Bounds on ground-state correlations in the Hubbard model of linear [N]phenylene

An infinite chain of C6H2 units is modelled by one π orbital on each of the sites A, B, C, D, E, F (carbon). Each cell's bonds, with the far end's cell offset in brackets, are of three types:
  α: A–B, A–F, C–D, D–E, with t = 2.4
  β: B–C, E–F, with t = 2.4
  γ: B–F(1), C–E(1), with t = 2.2
Coordination numbers are 2 for A and D, and 3 for B, C, E and F.

  H = −Σ_bonds t T_ij + Σ_sites (U/2) q_i²,

with T_ij = Σ_σ (c†_iσ c_jσ + h.c.) and q_i = n_i − 1. Here U = 4. Energies are in eV. There is n = 1 electron per site, and e is the ground-state energy per site. What can be proved about ⟨q(A0)²⟩ and ⟨T(B0,F1)⟩ and about other local means, in any ground state averaged over the translations and point symmetries of H? Sites are named by position, so B1 is site B of cell 1.

Bounds and proved ranges are rounded outwards (lower ends down, upper ends up). Percentages and ratios come from the printed numbers.

Averaging also over spin rotations and the particle–hole symmetry changes none of the means bounded here. The state's expectation values (moments) have the given density, and obey four more kinds of constraint. Minimizing and maximizing a mean over all symmetric moments that do so is a semidefinite program, whose dual certifies the range.

Positivity: ⟨O†O⟩ ≥ 0 for every O on one bond, and for all linear combinations of the following. Operators are taken from windows: those of radius 0 to 4, counted in bonds, around the site A0 hold 1, 3, 7, 12 and 16 sites. The largest supplies c_i; b_i. That of radius 2 supplies S_i; {n_i, n_i²}; c_i c_i; c†_i c_j; c_i c_j; ñ_i c_j; S_i c_j; c†_i c_j c_j; S_i S_j; S_i c_l. Here a pair i, j is a bond; l is two bonds from i; ñ_i = n_i − 1; b_iσ = (2n_i,−σ − 1)c_iσ; S is the spin. Adjoints and all spin components are included. Positivity is also imposed for all O on the sites A0 B0 C0, A0 B0 F0, B0 C0 E1 and A0 B0 F1. These involve 704 moments and give e ≥ −2.5398.

Energy: a ground state lies below every trial state. Uncorrelated sites, filled at random so as to minimize just the on-site terms, have energy 0. A Hartree–Fock state in a doubled cell (local spins up to 0.09, hardly any net spin) gives e ≤ −2.3701. Matrix-product states of bond dimension 16, 40 and 100 give e ≤ −2.3873, −2.4654 and −2.4754. So the moments' energy is held below −2.4754.

Stationarity: ⟨[H, O]⟩ = 0 for every number-conserving O. A search among O of low degree gave 29 independent equations with no new moments, raising the bound to −2.5365. Of four simple examples, the three most violated without stationarity follow. We write P_ij = c†_i↑ c†_i↓ c_j↓ c_j↑ + h.c., X_ij = Σ_σ (c†_iσ c_jσ + h.c.)(n_i,−σ − ½), Y_ij = Σ_σ (c†_iσ c_jσ + h.c.)(n_i,−σ − n_j,−σ)², S_ij = ½ c†_i σ c_j + h.c. (σ being the Pauli matrices) and R_kij = c†_k↑ c†_k↓ (c_i↓ c_j↑ + c_j↓ c_i↑) + h.c.
O = Σ_σ (n_i,−σ − ½) c†_iσ c_jσ − h.c., with i = A0, j = B0, gives after merging equivalent terms
  −2.4 + 4.8⟨q(A0)²⟩ − 2.4⟨q(A0) q(B0)⟩ + 9.6⟨S(A0)·S(B0)⟩ + 4.8⟨P(A0,B0)⟩ + 2⟨Y(A0,B0)⟩ + 2.4⟨X(A0,C0)⟩ + 2.2⟨X(A0,F1)⟩ − 1.2⟨q(A0) T(B0,F0)⟩ + 4.8⟨S(A0)·S(B0,F0)⟩ + 2.4⟨R(A0,B0,F0)⟩ = 0.
From the best trial state's unrounded means these terms are about −2.40000, 1.85702, 0.36504, −2.04816, 0.73008, 1.81848, 0.01042, 0.00590, 0.40802, −1.56499 and 0.81605, with sum −0.00214. Without stationarity, the moments found at the lowest and highest ⟨q(A0)²⟩ make it −2.01 and 1.62.
O = Σ_σ (n_i,−σ − ½) c†_iσ c_jσ − h.c., with i = B0, j = A0, gives after merging equivalent terms
  −2.4 + 4.8⟨q(B0)²⟩ − 2.4⟨q(A0) q(B0)⟩ + 9.6⟨S(A0)·S(B0)⟩ + 4.8⟨P(A0,B0)⟩ + 2⟨Y(A0,B0)⟩ + 2.4⟨X(B0,F0)⟩ − 1.2⟨q(B0) T(A0,C0)⟩ + 4.8⟨S(B0)·S(A0,C0)⟩ + 2.4⟨R(B0,A0,C0)⟩ − 1.1⟨q(B0) T(A0,F1)⟩ + 4.4⟨S(B0)·S(A0,F1)⟩ + 2.2⟨R(B0,A0,F1)⟩ = 0.
From the best trial state's unrounded means these terms are about −2.4000, 1.8767, 0.3650, −2.0482, 0.7301, 1.8185, 0.0364, 0.3762, −1.4642, 0.7525, 0.1526, −0.5039 and 0.3051, with sum −0.0032. Without stationarity, the moments found at the lowest and highest ⟨q(A0)²⟩ make it −1.15 and 0.60.
O = Σ_σ (n_i,−σ − ½) c†_iσ c_jσ − h.c., with i = C0, j = B0, gives after merging equivalent terms
  −2.4 + 4.8⟨q(B0)²⟩ + 2.4⟨X(C0,A0)⟩ − 2.4⟨q(B0) q(C0)⟩ + 9.6⟨S(B0)·S(C0)⟩ + 4.8⟨P(B0,C0)⟩ + 2⟨Y(B0,C0)⟩ + 2.2⟨X(B0,E1)⟩ − 1.2⟨q(C0) T(B0,D0)⟩ + 4.8⟨S(C0)·S(B0,D0)⟩ + 2.4⟨R(C0,B0,D0)⟩ − 1.1⟨q(C0) T(B0,E1)⟩ + 4.4⟨S(C0)·S(B0,E1)⟩ + 2.2⟨R(C0,B0,E1)⟩ = 0.
From the best trial state's unrounded means these terms are about −2.4000, 1.8767, 0.0153, 0.3105, −1.7779, 0.6210, 1.6081, 0.0684, 0.3762, −1.4642, 0.7525, 0.1426, −0.4142 and 0.2852, with sum 0.0002. Without stationarity, the moments found at the lowest and highest ⟨q(A0)²⟩ make it −0.07 and −0.03.

Stability: the state is a ground state of H − μN for some chemical potential μ, so ⟨O†[H − μN, O]⟩ ≥ 0. This is imposed for linear combinations of one-site operators from the window of radius 2. Particle–hole symmetry allows μ = 0, so they may add or remove particles. For Hermitian O it is the sum rule ⟨[O, [H, O]]⟩ ≥ 0:
  O = q(A0) gives 4.8⟨T(A0,B0)⟩ ≥ 0.

The table has the proved ranges as constraints are added, and then as some are weakened again.
constraints | ⟨q(A0)²⟩ | ⟨T(B0,F1)⟩ | seconds
single bonds and energy | 0.000 to 0.981 | −1.947 to 2.000 | 0.2
positivity and energy | 0.240 to 0.502 | 0.288 to 1.117 | 5
+ stationarity | 0.319 to 0.443 | 0.372 to 1.011 | 6
+ stability | 0.319 to 0.439 | 0.372 to 1.011 | 6
all four, with the mean-field ceiling −2.3701 | 0.283 to 0.460 | 0.237 to 1.174 | 6
no energy ceiling | 0.211 to 0.461 | 0.161 to 1.337 | 6
no energy ceiling and no stability | 0.000 to 1.000 | −1.822 to 1.823 | 5
For ⟨q(A0)²⟩, stationarity narrows the range by 53%, and stability then narrows it by 3.2%. With no ceiling it is 2.1 times as wide, and there stability cuts 75% of the range. For ⟨T(B0,F1)⟩, stationarity narrows the range by 23%. With no ceiling it is 1.8 times as wide, and there stability cuts 68% of the range.

With all constraints, the proved ranges are these, beside uncertified values.
mean | bonds apart | proved range | best trial state | mean field
⟨q(A0)²⟩ | 0 | 0.319 to 0.439 | 0.387 | 0.494
⟨q(B0)²⟩ | 0 | 0.330 to 0.434 | 0.391 | 0.484
⟨T(B0,F1)⟩ | 1 | 0.372 to 1.011 | 0.466 | 0.549
⟨T(A0,B0)⟩ | 1 | 1.140 to 1.284 | 1.246 | 1.282
⟨T(B0,C0)⟩ | 1 | 0.607 to 1.222 | 1.149 | 1.114
⟨S(A0)·S(B0)⟩ | 1 | −0.281 to −0.152 | −0.213 | −0.159
⟨S(B0)·S(C0)⟩ | 1 | −0.268 to 0.010 | −0.185 | −0.124
⟨S(B0)·S(F1)⟩ | 1 | −0.235 to 0.052 | −0.034 | −0.036
⟨S(A0)·S(F1)⟩ | 2 | −0.130 to 0.104 | 0.008 | 0.005
⟨q(B0) q(F1)⟩ | 1 | −0.185 to 0.083 | −0.024 | −0.038
⟨q(A0) q(B0)⟩ | 1 | −0.206 to −0.099 | −0.152 | −0.205
⟨q(B0) q(C0)⟩ | 1 | −0.211 to 0.033 | −0.129 | −0.155
⟨q(A0) q(C0)⟩ | 2 | −0.118 to 0.097 | −0.010 | −0.00005
⟨q(B0) q(F0)⟩ | 2 | −0.125 to 0.073 | −0.015 | −0.005
⟨P(B0,F1)⟩ | 1 | −0.056 to 0.157 | 0.024 | 0.038
⟨P(B0,C0)⟩ | 1 | −0.014 to 0.188 | 0.129 | 0.155

The sign of the spin correlation is antiferromagnetic for ⟨S(A0)·S(B0)⟩, and left open for ⟨S(B0)·S(C0)⟩, ⟨S(B0)·S(F1)⟩ and ⟨S(A0)·S(F1)⟩. The ranges prove, for instance, ⟨T(A0,B0)⟩ > ⟨T(B0,F1)⟩. They exclude the mean-field value of ⟨q(A0)²⟩ and ⟨q(B0)²⟩. The energy itself is known to 2.5% of the 2.4754 gained over the uncorrelated sites: −2.5365 ≤ e ≤ −2.4754 eV.